Ground state of 3 logarithmic charges on the interval (−1, 1) beside 3 fixed charges

3 classical unit charges move on the interval (−1, 1), with the pair energy −ln|x − x′|. Each also has the energy U(x) = −(3/2) ln|x + 1| − (3/2) ln|x| − 2 ln|x − 1|, from a charge 3/2 fixed at −1, a charge 3/2 fixed at 0 and a charge 2 fixed at 1. Find the lowest energy E₀, and how many charges lie on each side of 0.

Bounds, including the cost of any other n, are rounded outwards (lower ones down, upper ones up). Gaps come from the printed bounds.

With the order fixed, and the number n of charges left of 0, every term is convex, so the energy lies above its tangent plane and a stationary point is that sector's minimum. Following Stieltjes, let y = Π(x − x_i). The force on x_i from the other mobile charges is y″/(2y′), and must equal U′ = −(3/2)/(x + 1) − (3/2)/x − 2/(x − 1). So (x³ − x)y″ + (10x² + x − 3)y′ vanishes at all 3 zeros of y, and is a multiple of y. The leading power fixes the factor as 36x + λ, with λ still free.

Moving 36xy to the left leaves a tridiagonal eigenvalue problem for λ:
1 ↦ −36x
x ↦ −26x² + x − 3
x² ↦ −14x³ + 2x² − 8x
x³ ↦ 3x³ − 15x²
The leading minors of λ minus this matrix, by the three-term recursion, are
λ
λ² − λ − 108
λ³ − 3λ² − 314λ + 216
λ⁴ − 6λ³ − 515λ² + 1368λ + 22032

The last has 4 real roots. Each gives a y with a different n, as isolating its zeros in interval arithmetic shows, so every sector is covered. Σx and E use the unrounded zeros.
λ | Σx | zeros | n | E, at least
−20.188 | −1.656 | −0.825, −0.565, −0.267 | 3 | 8.0235
−5.644 | −0.617 | −0.779, −0.445, 0.606 | 2 | 5.473052
8.173 | 0.369 | −0.699, 0.366, 0.702 | 1 | 6.0741
23.66 | 1.476 | 0.22, 0.494, 0.762 | 0 | 9.9408
Each sector attains its E, so 5.473052 ≤ E₀ ≤ 5.473053, with n = 2. Any other n costs at least 0.60 more. For n = 2, y ≈ x³ + 0.6174x² − 0.3954x − 0.2102.

Cluster bounds, for comparison. Averaging over all subsets of m charges, E is 6/(m(m − 1)) times the mean energy of a subset in the weaker field tU, with t = (m − 1)/2. The same equation gives a subset's minimum. The last column is the gap per pair, relative to the unit coupling.
m | t | best positions | minimum | factor | lower bound | gap
2 | 1/2 | −0.693, 0.599 | 1.32416 | 3 | 3.972 | 50%